Delsarte–Yudin and Cohn–Woo three-point bounds for 12 particles on the sphere S⁴ with the Riesz repulsion 1/r⁶

N = 12 classical particles lie on the unit sphere in ℝ⁵, and r is the chord between two. The energy E sums 1/r⁶ over all 66 pairs, and E₀ is its minimum.

Bounds are rounded outwards (lower ones down, upper ones up). The percentages that pairs and triples leave or close come from the printed bounds.

With t = x·y = 1 − r²/2, a pair has f(t) = 1/(2 − 2t)³. The zonal polynomials of S⁴ are P₁ = t, P₂ = (5t² − 1)/4, P₃ = (7t³ − 3t)/4, P₄ = (21t⁴ − 14t² + 1)/8, … By the addition theorem, each structure factor S_k = 1 + (1/6) Σ_pairs P_k(t) is a sum of squares. For h = Σ c_k P_k,
E = 72 c₀ − 6 h(1) + Σ_pairs (f − h) + 6 Σ_(k≥1) c_k S_k,
so E₀ ≥ 72 c₀ − 6 h(1) if h ≤ f and c₁, c₂, … ≥ 0.

Where should h touch f? The uniform moments are ⟨t^j⟩ = 0, 1/5, 0, 3/35, … If S₁ to S_m vanished, a particle's 11 partners would have Σ t^j = 12⟨t^j⟩ − 1 = −1, 7/5, −1, 1/35, … up to j = m. Rule m, the Gauss or Radau quadrature for these sums, puts w partners at each root t of a polynomial. As f's derivatives are nonnegative, its Hermite interpolant there is an h ≤ f. Each has c_k ≥ 0, and proves E₀ ≥ 6 Σ w f. The last column is the rule's own 1 + Σ w P_(m+1)(t), which no real configuration can make negative. All entries are calculated from the unrounded t and w.
m | polynomial | t (w) | f(t) | lower bound | S_(m+1)
1 | 11t + 1 | −1/11 (11) | 0.09628 | 6.35 | −1.6
2 | (t + 1)(25t − 1) | −1 (1.38), 1/25 (9.62) | 0.01563, 0.1413 | 8.28 | −0.67
3 | 15t² + 10t − 1 | −0.755 (2.34), 0.088 (8.66) | 0.02313, 0.1650 | 8.897 | 1.9
At m = 4, the rule has a root outside (−1, 1). Rule 3 has S₅ = 1.8, S₆ = 0.12, S₇ = 0.85, S₈ = 1.3, S₉ = 1.2, and nothing negative up to k = 16, so by duality those degrees add nothing.

For an explicit h of degree 3, round the nodes to −0.8, −0.8, 0.1, 0.1 (doubled where h is tangent). Calculated unrounded and shown to 5 decimals, f's divided differences are
order 0: 0.02143, 0.02143, 0.17147, 0.17147
order 1: 0.03572, 0.1667, 0.57156
order 2: 0.14554, 0.44984
order 3: 0.33811
h = 0.02143 + 0.03572(t + 0.8) + 0.14554(t + 0.8)² + 0.33811(t + 0.8)²(t − 0.1)
= 0.12152 + 0.43087t + 0.65271t² + 0.33811t³
= 0.25206 + 0.57578 P₁ + 0.52217 P₂ + 0.19321 P₃.
Here f − h = (t + 0.8)²(t − 0.1)² f⁽⁴⁾(ξ)/24 ≥ 0, h(1) = 1.5432 and E₀ ≥ 8.88.

Could real particles follow rule 3? Call its shells A, B. The polynomials ℓ_a = Σ ℓ_ak P_k that are 1 on shell a and 0 on the others are 0.1047 − 1.1859 P₁, 0.8953 + 1.1859 P₁. Sums of their products would be uniform averages, so a pair in shell c, at t, would carry 12 Σ ℓ_ak ℓ_bk P_k(t)/n_k − ℓ_a(1)δ_bc − ℓ_b(1)δ_ac triangles with the other sides a and b, where n_k = 1, 5 counts harmonics. The table uses the unrounded t and ℓ.
ab on c | Gram determinant | count
AA on A | −1.571 | −0.254
AB on A | −0.047 | 1.592
BB on A | 0.403 | 7.07
AA on B | −0.047 | 0.43
AB on B | 0.403 | 1.908
BB on B | 0.978 | 5.754
The count is negative for AA on A. The count is positive, although a negative determinant forbids the triangle, for AB on A and AA on B. About one particle, each of its B partners would see others at azimuthal cosines −0.769 (×1.908), 0.081 (×5.754), so (from the unrounded values) their structure factors on S³ would start 0, 0, 0.27, 1.87, 1.87, −0.12, first negative at k = 6.

For three distinct particles x, y, z let u = x·y, v = x·z, p = y·z − uv and q = (1 − u²)(1 − v²). The zonal polynomials of the azimuths about x become Q₀ = 1, Q₁ = p, Q₂ = (4p² − q)/3, Q₃ = 2p³ − pq, Q₄ = (16p⁴ − 12p²q + q²)/5, Q₅ = (16p⁵ − 16p³q + 3pq²)/3, … Averaged over triples, M_k[i, j] = 10⟨u^i v^j Q_k⟩ + ⟨u^(i+j) (1 − u²)^k⟩ is positive semidefinite, by the same addition theorem, and the Gram determinant requires q ≥ p². A semidefinite program adds this up to total degree D, and interval arithmetic verifies its bound.
D | moments | nearest shells t (w) with w > 0.06, uncertified | lower bound | seconds
6 | 22 | −1 (0.5), −0.67 (1.9), −0.002 (4.1), 0.16 (4.5) | 9.119 | 0.2
8 | 40 | −0.74 (2.1), −0.26 (1), 0.06 (4.8), 0.19 (3) | 9.3490 | 0.4
10 | 66 | …, −0.69 (1.8), −0.62 (0.6), −0.06 (2), 0.14 (6), 0.23 (0.5) | 9.3675 | 0.4
12 | 101 | …, −0.89 (0.1), −0.67 (2.4), −0.29 (0.3), 0.0006 (2.7), 0.16 (5.5) | 9.3715 | 1.0
14 | 146 | …, −0.68 (2.3), −0.51 (0.2), −0.05 (2), 0.12 (4.1), 0.19 (2.3) | 9.3746 | 15
16 | 203 | …, −0.61 (0.5), −0.18 (0.2), −0.01 (2.4), 0.15 (5.7), 0.26 (0.1) | 9.3766 | 25

The best of 1000 numerical descents has, numerically, 2 kinds of site (10 + 2). Its pairs lie at t = −1 (×1), −2/3 (×15), 0 (×20), 1/6 (×30), where f = 0.01563, 0.02700, 0.1250, 0.2160. Its verified energy gives 9.3766 ≤ E₀ ≤ 9.4007. Pairs alone leave 5.4% of the upper bound. Triples close 44.1% of that at D = 6, 89.7% at D = 8, 93.4% at D = 10, 94.2% at D = 12, 94.8% at D = 14 and 95.2% at D = 16, leaving 0.26%.

At D = 8 the gain over pairs (uncertified) falls to 72% without M₀, 36% without M₁ and 83% without M₂. It stays above 95% without any one of q ≥ p², M₃ and M₄. At D = 16, S₁ to S₅ are 0, 0.0053, 0.24, 1.6, 1.7 in the relaxed optimum (where 0 means under 10⁻⁴) and 0, 0.021, 0.20, 1.6, 1.6 in the trial. On the trial, the certificate's slack comes from M₂ (74%), penalized triangles (13%), M₀ (10%) and smaller terms (3%). No pair's slack can exceed the gap, so interval bounds on it show that a ground state has every r in [0.68, 0.75] or [0.95, 2].